A donor in a parabolic wire

The confinement has ω_x = 0.1 and ω_y = 0.25. In effective atomic units and without spin, H = ½p² + 0.005x² + 0.03125y² − 1/r. Enclose E, the lowest level with odd parity under x → −x, even parity under y → −y and odd parity under z → −z, in the 3D continuum.

Bounds, including intermediate ones, are rounded outwards (lower ones down, upper ones up), and each ε up to which W ≥ 0 is proved is rounded down. Gaps and percentages come from the printed numbers.

Expanded, H = H₀ − 1/r with H₀ = ½p² + 0.005x² + 0.03125y². Its normal modes have Ω = 0.1 along x, with one quantum of 0.1 for the odd parity; Ω = 0.25 along y, and motion along z is free. So its spectrum in the sector starts at E₀ = 0.275.

Dropping the harmonic terms leaves the Coulomb level n = 3, so E ≥ −1/18. Giving 0.26p² to the attraction puts its level n = 3 at −(1/18)/0.52. Then H₀ − 0.26p² starts at 0.275·√0.48 ≥ 0.1905. Together, E ≥ 0.0836. From above, the trial function r² e^(−λr) with nℓ, abs(m) = 3d, 1 has ⟨H⟩ = 0.5λ² − (1/3)λ + 0.0925/λ², and λ = 0.76 gives E ≤ 0.1957.

To prove E ≥ ε, show that H − ε has no negative eigenvalue. For a share t of the kinetic energy, write H − ε = [t(p² + λ²)/2 − 1/r] + W. The bracket is diagonal in the Sturmians, which are Coulomb functions with the common exponent λ and ⟨1/r⟩ = 1. Its entries are tλn − 1, with n = radial nodes + ℓ + 1, so only the first few are negative. If W ≥ 0, then W ≥ WP(PWP)⁻¹PW for any projector P (Aronszajn), and with P on a few Sturmians that leaves a finite matrix. For one function φ, with w = ⟨s, Wφ⟩ on each Sturmian s, the determinant changes sign, so that one negative eigenvalue is lifted, if ⟨φ, Wφ⟩ + Σw²/(tλn − 1) < 0. Sturmians left out of a table have w = 0.

Take t = 0.31, λ = 0.9 and ε = 0.102. Then H₀ − 0.155p² starts at 0.275·√0.69 ≥ 0.22843. That is at least ε + tλ²/2 = 0.22755, so W ≥ 0. For the single Sturmian φ with nℓ, abs(m) = 3d, 1,
  Wφ = [1.863/r − 0.507 + 0.005x² + 0.03125y²]φ.
The table has each operator's element between s and φ at λ = 1. By scaling, w is their sum with the weights −0.507/0.9 ≈ −0.56333, 0.005/0.9³ ≈ 0.0068587 and 0.03125/0.9³ ≈ 0.042867, plus 1.863 for s = φ.
s (nℓ, abs(m)) | overlap | x² | y² | w | tλn − 1 | w²/(tλn − 1)
3d, 1 | 3 | 18 | 6 | 0.5537 | −0.163 | −1.881
4d, 1 | −√6/2 | −9√6 | −3√6 | 0.2237 | 0.116 | 0.4314
5d, 1 | 0 | 18√21/7 | 6√21/7 | 0.2492 | 0.395 | 0.1572
5g, 3 | 0 | 15√2/2 | −15√2/2 | −0.3819 | 0.395 | 0.3692
5g, 1 | 0 | −45√14/14 | −15√14/14 | −0.2543 | 0.395 | 0.1637
6d, 1 | 0 | −9√14/14 | −3√14/14 | −0.05087 | 0.674 | 0.0038
6g, 3 | 0 | −3√5/2 | 3√5/2 | 0.1208 | 0.674 | 0.02165
6g, 1 | 0 | 9√35/14 | 3√35/14 | 0.08043 | 0.674 | 0.009598
The last column and ⟨φ, Wφ⟩ = 0.5537 add up to −0.17 < 0. That lifts the bracket's only negative entry, so E ≥ 0.102.

Now P takes all Sturmians with n ≤ N. The upper bound is Rayleigh–Ritz's in the same shells, with its own λ, and both are checked in interval arithmetic.
N | functions | λ | t | lower | upper | gap/binding | seconds, given λ
3 | 1 | 0.85 | 0.33 | 0.105 | 0.196 | 0.65 | 0.03
4 | 2 | 0.7 | 0.41 | 0.110 | 0.184 | 0.53 | 0.01
5 | 5 | 0.95 | 0.256 | 0.120 | 0.149 | 0.21 | 0.01
7 | 14 | 0.95 | 0.24 | 0.1278 | 0.1385 | 0.077 | 0.01
9 | 30 | 1.2 | 0.164 | 0.1332 | 0.13622 | 0.022 | 0.02
12 | 70 | 1 | 0.217 | 0.13479 | 0.13545 | 0.0047 | 0.04
16 | 168 | 1.2 | 0.16 | 0.135202 | 0.135263 | 4.4e-4 | 0.09
22 | 440 | 1.2 | 0.16 | 0.1352465 | 0.1352489 | 1.7e-5 | 0.5
The binding energy obeys 0.1397511 ≤ E₀ − E ≤ 0.1397535, and relative gaps use its lower end. The earlier lower bounds fall short of the best upper one by 137% (free atom), 37% (shared kinetic energy) and 24% (one-function projection).

Keeping only the lowest angular momenta, at N = 16 and the same λ, with t searched afresh:
max ℓ | its weight in ψ at N = 22 (uncertified) | lower | upper
2 | 0.8392 | 0.101 | 0.181
4 | 0.1341 | 0.122 | 0.146
6 | 0.0219 | 0.1309 | 0.1379
8 | 0.0039 | 0.1339 | 0.13594
10 | 7.6e-4 | 0.13480 | 0.13544

At N = 16 and λ = 1.2, a small t leaves more Sturmians with tλn < 1, and a large t makes W ≥ 0 fail sooner:
t | 1/(tλ) | W ≥ 0 is proved up to ε = | lower
0.02 | 41.7 | 0.2578 | none found
0.04 | 20.8 | 0.2406 | none found
0.09 | 9.26 | 0.1975 | 0.13499
0.16 | 5.21 | 0.1368 | 0.135202
0.32 | 2.60 | −0.0037 | −0.004

The best Ritz function's moments (uncertified), with the first trial's in brackets, are ⟨1/r⟩ ≈ 0.200 (0.253), ⟨x²⟩ ≈ 11.8 (10.4), ⟨y²⟩ ≈ 1.88 (3.46) and ⟨z²⟩ ≈ 22.8 (10.4).

Other levels, bounded the same way:
sector | level | lower | upper | level − E ≥ | ≤
even in x, even in y, even in z | 1 | −0.46837 | −0.46836 | −0.60362 | −0.60360
even in x, even in y, odd in z | 1 | −0.02870 | −0.02869 | −0.16395 | −0.16393
odd in x, even in y, even in z | 1 | 0.00303 | 0.00304 | −0.13222 | −0.13220

Varying a factor on the confining frequencies:
factor | E₀ | binding at least | at most
0.3 | 0.0825 | 0.09960 | 0.09961
0.7 | 0.1925 | 0.12621 | 0.12623
1 | 0.275 | 0.13975 | 0.13976
1.4 | 0.385 | 0.15375 | 0.15379